Spectral gap of a quantum graph with nine vertices and 14 wires

The wires are DG of length 1; AB, AC, AD, AF, DE, DF, EI, GH of length 2; BF, CG, FH of length 3; BH, CE of length 4. The Hamiltonian is −d²/dx², with ψ continuous and outgoing slopes that add up to zero at each vertex, so λ₁ = 0. Bound the gap λ₂. Does deleting a wire raise it or lower it?

Bounds are rounded outwards (lower ones down, upper ones up). Percentages and ratios come from the printed bounds.

Cutting EI disconnects the graph, so rearrangement compares it only with an interval of the same length 34 (Nicaise): λ₂ ≥ π²/1156 ≥ 0.00853.

From above, take ψ linear on each wire, with A = −1, B = −5, C = 3, D = 1, E = 8, F = −3, G = 0, H = −4, I = 11.

wire | ℓ | ∫ψ′² | ∫ψ | ∫ψ²
AB | 2 | 8 | −6 | 62/3
AC | 2 | 8 | 2 | 14/3
AD | 2 | 2 | 0 | 2/3
AF | 2 | 2 | −4 | 26/3
BF | 3 | 4/3 | −12 | 49
BH | 4 | 1/4 | −18 | 244/3
CE | 4 | 25/4 | 22 | 388/3
CG | 3 | 3 | 9/2 | 9
DE | 2 | 49/2 | 9 | 146/3
DF | 2 | 8 | −2 | 14/3
DG | 1 | 1 | 1/2 | 1/3
EI | 2 | 9/2 | 19 | 182
FH | 3 | 1/3 | −21/2 | 37
GH | 2 | 8 | −4 | 32/3
all | 34 | 463/6 | 1/2 | 1760/3

With its mean removed, λ₂ ≤ (463/6)/(1760/3 − (1/2)²/34) = 31484/239357 ≤ 0.1316.

On all such functions, ∫ψ′² − 0.129∫ψ² has the diagonal (1.656, 0.6963, 0.6963, 2.199, 0.906, 1.237, 1.575, 0.6963, 0.414) and the off-diagonals −1.0215 for ℓ = 1, −0.543 for ℓ = 2, −0.3978 for ℓ = 3 and −0.336 for ℓ = 4. Of its pivots 1.66, 0.518, 0.457, 1.83, 0.377, −1.92, 2.18, 1.04, 0.0097, one is negative, so these functions' gap exceeds 0.129. The rest of a general ψ vanishes at the vertices, adds its energy without a cross term, and costs at least π²/16. By Cauchy–Schwarz, 1/λ₂ ≤ 1/0.129 + 16/π², so λ₂ ≥ 0.1066. Dividing the wires into equal elements, the same two arguments give:

length | nodes | lower | upper | width/upper | time
1 | 29 | 0.1184 | 0.1200 | 1.3% | 2 ms
1/2 | 63 | 0.11867 | 0.11904 | 0.31% | 3 ms
1/4 | 131 | 0.118720 | 0.118810 | 0.076% | 10 ms
1/8 | 267 | 0.118732 | 0.118755 | 0.019% | 60 ms

On a wire of length ℓ, a solution of energy k² is fixed by its end values, which allows an exact count. The number of levels below k² is Σ⌊kℓ/π⌋ plus the number of negative Gaussian pivots of the vertex matrix with diagonal Σ cot kℓ and off-diagonals −1/sin kℓ.

Here every kℓ is below π, so only the pivots count.

k | pivots, A to I | count
0.34458 | 4.85, 1.49, 1.32, 5.39, 1.02, −5.82, 6.40, 2.98, 1.3×10⁻⁵ | 1
0.34459 | 4.85, 1.49, 1.32, 5.39, 1.02, −5.82, 6.40, 2.98, −0.00012 | 2

The count alone gives 0.1187353 ≤ λ₂ ≤ 0.1187423, and its lower bound is 14 times the first one.

Deleting a wire removes both a connection and some length. The same count is repeated for each wire that lies on a loop.

deleted | trial ψ at its vertices | new λ₂ ≥ | new λ₂ ≤ | change of midpoint
DE | 1, 8 | 0.055075 | 0.055076 | −54%
CE | 3, 8 | 0.12634 | 0.12636 | +6.4%
AB | −1, −5 | 0.10013 | 0.10014 | −16%
AC | −1, 3 | 0.088452 | 0.088454 | −26%
DF | 1, −3 | 0.10013 | 0.10014 | −16%
GH | 0, −4 | 0.090406 | 0.090407 | −24%
CG | 3, 0 | 0.11154 | 0.11155 | −6.1%
AD | −1, 1 | 0.11252 | 0.11253 | −5.2%
AF | −1, −3 | 0.11555 | 0.11556 | −2.7%
BF | −5, −3 | 0.12523 | 0.12524 | +5.5%
BH | −5, −4 | 0.13663 | 0.13664 | +15%
DG | 1, 0 | 0.11046 | 0.11047 | −7.0%
FH | −3, −4 | 0.12524 | 0.12525 | +5.5%

Among these, the largest rise is 15%, for BH, and the largest fall is 54%, for DE.